Nine impenetrable particles of unequal masses

Point particles of masses 1, 2, 1, 2, 1, 4, 1, 6 and 6 keep that order in a hard box of length 1. H = −Σ(1/mᵢ)∂ᵢ², and ψ vanishes at every contact, so this is a billiard in a 9-simplex. Bound its ground energy E, in units of π².

Bounds are rounded outwards (lower ones down, upper ones up). Percentages come from the printed bounds.

Equal masses m are free fermions with E = 285/m, and adding mass lowers E, so 95/2 ≤ E ≤ 285.

Let s₀, …, s₉ be the gaps. Their product φ is positive, and its local energy Hφ/φ, whose minimum is a lower bound (Barta), is 2/(s₀s₁) + 1/(s₁s₂) + 2/(s₂s₃) + 1/(s₃s₄) + 2/(s₄s₅) + 1/(2s₅s₆) + 2/(s₆s₇) + 1/(3s₇s₈) + 1/(3s₈s₉). Apply AM–GM with the weights (8, 3, 7, 3, 7, 2, 8, 2, 4)/44. The resulting monomial is least at s = (8, 11, 10, 10, 10, 9, 10, 10, 6, 4)/88, so π²E ≥ 8×44³/(4⁴·6¹²·7¹⁴·8²⁶·9⁹·10⁵⁰·11¹¹·12²·24⁴)^(1/44), or E ≥ 100.7.

Dropping the kinetic energy of every (k + 1)-th particle turns it into a wall that may stand anywhere. A block between walls costs e/length², and by Hölder the blocks together cost at least (Σ∛e)³. Unequal blocks are triangles and tetrahedra, certified by finite elements. Their e and all cube roots are rounded down.

k | frozen particles | blocks' masses and e | cost
1 | 1, 3, 5, 7, 9 | (2) 1/2; (2) 1/2; (4) 1/4; (6) 1/6 | (0.793 + 0.793 + 0.629 + 0.550)³ ≥ 21.13
1 | 2, 4, 6, 8 | (1) 1; (1) 1; (1) 1; (1) 1; (6) 1/6 | (1 + 1 + 1 + 1 + 0.550)³ ≥ 94.19
2 | 1, 4, 7 | (2, 1) 3.643; (1, 4) 2.812; (6, 6) 5/6 | (1.538 + 1.411 + 0.941)³ ≥ 58.86
2 | 2, 5, 8 | (1) 1; (1, 2) 3.643; (4, 1) 2.812; (6) 1/6 | (1 + 1.538 + 1.411 + 0.550)³ ≥ 91.06
2 | 3, 6, 9 | (1, 2) 3.643; (2, 1) 3.643; (1, 6) 2.475 | (1.538 + 1.538 + 1.352)³ ≥ 86.82
3 | 1, 5, 9 | (2, 1, 2) 8.892; (4, 1, 6) 5.466 | (2.071 + 1.761)³ ≥ 56.26
3 | 2, 6 | (1) 1; (1, 2, 1) 11.72; (1, 6, 6) 5.220 | (1 + 2.271 + 1.734)³ ≥ 125.3
3 | 3, 7 | (1, 2) 3.643; (2, 1, 4) 7.369; (6, 6) 5/6 | (1.538 + 1.945 + 0.941)³ ≥ 86.58
3 | 4, 8 | (1, 2, 1) 11.72; (1, 4, 1) 10.34; (6) 1/6 | (2.271 + 2.178 + 0.550)³ ≥ 124.9

Each particle moves in k of its k + 1 rows, so E ≥ 21.13 + 94.19 ≥ 115.3, E ≥ (58.86 + 91.06 + 86.82)/2 ≥ 118.3 and E ≥ (56.26 + 125.3 + 86.58 + 124.9)/3 ≥ 131.0. From above, try Πsᵃ, with a power a for each gap.

gap | adjacent Σ1/m | a | Σ(1/m)/(2a − 1) | mean s
s₀ | 1 | 3/2 | 1/2 | 4/40 = 0.100
s₁ | 1 + 1/2 = 3/2 | 7/4 | 3/5 | 4.5/40 = 0.113
s₂ | 1/2 + 1 = 3/2 | 7/4 | 3/5 | 4.5/40 = 0.113
s₃ | 1 + 1/2 = 3/2 | 7/4 | 3/5 | 4.5/40 = 0.113
s₄ | 1/2 + 1 = 3/2 | 7/4 | 3/5 | 4.5/40 = 0.113
s₅ | 1 + 1/4 = 5/4 | 3/2 | 5/8 | 4/40 = 0.100
s₆ | 1/4 + 1 = 5/4 | 3/2 | 5/8 | 4/40 = 0.100
s₇ | 1 + 1/6 = 7/6 | 3/2 | 7/12 | 4/40 = 0.100
s₈ | 1/6 + 1/6 = 1/3 | 1 | 1/3 | 3/40 = 0.075
s₉ | 1/6 | 1 | 1/6 | 3/40 = 0.075

With Σ(2a + 1) = 40 and the fourth column's sum, Dirichlet's integral gives π²E ≤ 39×38×(157/30)/4. A polynomial factor improves on it:

degree | terms | E ≤ | excess over 131.0 | time
0 | 1 | 196.5 | 50% | 6 ms
1 | 10 | 192.1 | 47% | 7 ms
2 | 55 | 177.9 | 36% | 10 ms
3 | 220 | 172.8 | 32% | 80 ms

So 131.0 ≤ E ≤ 172.8, where the lower bound is that of k = 3. The last trial state has the mean gaps (0.098, 0.114, 0.114, 0.115, 0.115, 0.106, 0.105, 0.103, 0.071, 0.059).